Three different atoms in a one-dimensional trap

Atoms A, B and C of masses 6, 6 and 1 move on a continuous line, each in a harmonic trap with ħ = ω = 1. Pairs repel by gδ(x − x′), with g(AB) = 0, g(AC) = 5 and g(BC) = 0.5. E is the lowest level of odd parity of the internal motion, without the centre of mass's ½.

Bounds are rounded outwards (lower ones down, upper ones up). Gaps come from the printed numbers.

In mass-scaled coordinates this is a plane oscillator, where a pair of reduced mass μ makes a δ line of strength γ = g√μ: 5√(6/7) = 4.6291 for AC and 0.5√(6/7) = 0.46291 for BC. Each ordering fills a wedge of angle φ, with cos²φ = 3 × (6/7)/6² = 1/14 (74.50°) for BAC, cos²φ = 3 × (6/7)/6² = 1/14 (74.50°) for ABC and cos²φ = (6/7) × (6/7)/1² = 36/49 (31.00°) for ACB. Free levels are 2, 2, 4, 4, 4, 4, 6, 6, …, and hard cores on all three pairs give 1 + 180°/74.50° in BAC, so 2 ≤ E ≤ 3.417.

In the free states with (1, 0) and (0, 1) quanta along and across AB, √π V = 4.6291 × [[1/14, 0.2575], [0.2575, 13/14]] + 0.46291 × [[1/14, −0.2575], [−0.2575, 13/14]] ≈ [[0.364, 1.073], [1.073, 4.728]], with eigenvalues 0.114 and 4.978, so first order estimates 2 + 0.114/√π = 2.064.

Weinstein weakens each line by letting it act on only n Hermite modes. With G their free resolvent, each negative eigenvalue of 1/γ + G(ε) is a level lifted above ε. Take ε = 2.04 and the mode x exp(−x²/2), which leaves 0.54 for the motion across. On one line G = Γ(−0.02)/2Γ(0.48) = −13.7097. Between lines whose directions differ by θ, √π G = Σⱼ C(2j, j) 4⁻ʲ cos²ʲ⁻¹θ (cos²θ − 2j sin²θ)/(2j + 2 − ε):
AC and BC, θ = 180° − 31.00°: −√(36/49) × [−1/0.04 + (5/49)/1.96 − (216/2401)/3.96 − (2430/16807)/5.96 − 0.150/7.96 + …], so the whole series gives G = 12.1197.
On AC and BC, 1/γ + G = [[0.2160 − 13.7097, 12.1197], [12.1197, 2.1602 − 13.7097]], with eigenvalues −24.7 and −0.363. Of two free levels under 2.04, none can stay, so E ≥ 2.04. At 2.09, [[−5.653, 5.403], [5.403, −3.708]] lifts one of two, too few.

Rayleigh–Ritz with polynomials in each wedge's polar coordinates gives upper bounds. Gaps are relative to the shift from 2, about 0.0490.
n | trial functions | lower | upper | gap | time
1 | 6 | 2.0485 | 2.0528 | 8.8% | 40 ms
2 | 18 | 2.04886 | 2.04914 | 0.57% | 50 ms
4 | 60 | 2.048940 | 2.048961 | 0.043% | 60 ms
8 | 126 | 2.0489544 | 2.0489579 | 0.0071% | 0.11 s
16 | 270 | 2.04895707 | 2.04895771 | 0.0013% | 0.46 s
So 2.04895707 ≤ E ≤ 2.04895771. Eight modes give 2.000 without AC (whose trial ⟨V⟩ is 0.003) and 2.000 without BC (whose trial ⟨V⟩ is 0.034).

The same methods enclose the other low levels of this symmetry.
level | free | bounds (lower at n = 8) | all cores hard
second | 2 | [2.929560, 2.929576] | 1 + 180°/74.50° ≈ 3.416 in ABC
third | 4 | [4.039810, 4.039818] | 3 + 180°/74.50° ≈ 5.416 in BAC
fourth | 4 | [4.153073, 4.153075] | 3 + 180°/74.50° ≈ 5.416 in ABC
fifth | 4 | [4.750318, 4.750333] | 1 + 360°/74.50° ≈ 5.832 in BAC
sixth | 4 | [4.920622, 4.920663] | 1 + 360°/74.50° ≈ 5.832 in ABC

Scaling all couplings:
g(AC), g(BC) | lower at n = 16 | upper
0.5, 0.05 | 2.0062444 | 2.0062445
2.5, 0.25 | 2.0278143 | 2.0278145
10, 1 | 2.0789409 | 2.0789445
50, 5 | 2.155145 | 2.155219